The spin of four strongly repelling electrons on a seven-site cluster with 12 bonds

The seven sites have one orbital each, and the 12 bonds are 1–2–3–4, 5–6, 1–4, 1–5, 1–7, 2–4, 2–5, 2–7, 3–5 and 3–6. The Hamiltonian is H = −t Σ hᵢⱼ + U Σ nᵢ↑nᵢ↓, where hᵢⱼ = Σσ (c†ᵢσ cⱼσ + h.c.) hops along a bond. Here t = 1, so energies are in units of t.

This finite Hubbard model holds four electrons, and E(S) is its lowest energy with total spin S. Which spin does the ground state have at large U, and from which U on can that be proved?

Each U that suffices for the proof is rounded up, as are bounds marked ≤. Ratios come from the printed numbers.

The one-electron levels are −3.68819, −1.27879, −0.27128, 0.50202, 0.82714, 1.71830 and 2.19080. The fully polarized state fills the lowest four, for an energy of −4.7362 at any U. Let T be the hopping, P project on states with no doubly occupied site, and Q = 1 − P. At U = ∞ only PTP is left.

S | multiplets in P | in Q | lowest of T | lowest of PTP
0 | 70 | 126 | −9.9340 | −6.0792
1 | 105 | 105 | −8.9265 | −5.9571
2 | 35 | 0 | −4.7362 | −4.7362

The singlet wins at U = ∞, and since that state feels no repulsion, its energy E* ≈ −6.0792 is an upper bound at every U. For another spin, let γ be the height of PTP above E*, and κ the depth of T below E*, so that Q(H − E*)Q ≥ U − κ. With B = QTP, the Schur complement shows that this spin lies above E* once U > κ + ‖B(PTP − E*)⁻¹B†‖, and more crudely once U > κ + ‖B‖²/γ. For S = 1 the crude value is about 2.8473 + 17.75/0.1221. Keeping all of QHQ gives the exact U at which the spin passes E*. Each value is rounded up and verified (0.04 s in all), and covers every larger U. S = 2 has no states in Q, and stays above E*.

S | κ | γ | ‖B‖² | U that suffices: crude | with the resolvent | with all of QHQ
1 | 2.8473 | 0.1221 | 17.75 | 149 | 125 | 119

So the ground state is a singlet for every U ≥ 119. The crude test asks for 1.25 times that, and the resolvent for 1.05 times. The singlet's own energy is lower at finite U, and an upper bound found at one U holds for all smaller U. Using it in place of E* extends the proof a step at a time.

from U | E(0) ≤ | first other spin to reach it | proved down to U
119 | −6.2230 | 1 | 52.7
52.7 | −6.3951 | 1 | 30.7
30.7 | −6.6017 | 1 | 19.7
19.7 | −6.8524 | 1 | 13.1
13.1 | −7.1589 | 1 | 8.65
8.65 | −7.5406 | 1 | 5.41
5.41 | −8.0242 | 1 | 2.87
2.87 | −8.6585 | 1 | 0.71

Together these prove S = 0 for all U ≥ 0.71, where we stop. Uncertified values of E(S) − E*, for the spins that depend on U, are:

U | S = 0 | S = 1
5 | −2.028 | −1.524
10 | −1.321 | −0.967
20 | −0.763 | −0.514
50 | −0.332 | −0.157
100 | −0.171 | −0.022
200 | −0.086 | 0.049
500 | −0.035 | 0.093

Other electron numbers N < 7 go the same way. Near ties at U = ∞ are left undecided.

N | E* | other S | κ | γ | ‖B‖² | U with the resolvent | with all of QHQ
2 | −5.9981 (S = 0) | 1 | −1.0311 | 1.0311 | 0.00 | 0 | 0
3 | −6.4432 (S = 1/2) | 3/2 | −1.2049 | 1.2049 | 0.00 | 0 | 0
5 | −4.8978 (S = 1/2) | 3/2 | 3.5266 | 0.2922 | 17.64 | 57.7 | 52
5 | the same | 5/2 | −0.9887 | 0.9887 | 0.00 | 0 | 0
6 | −2.994 (S = 0 or 1, within 0.01) | – | – | – | – | – | –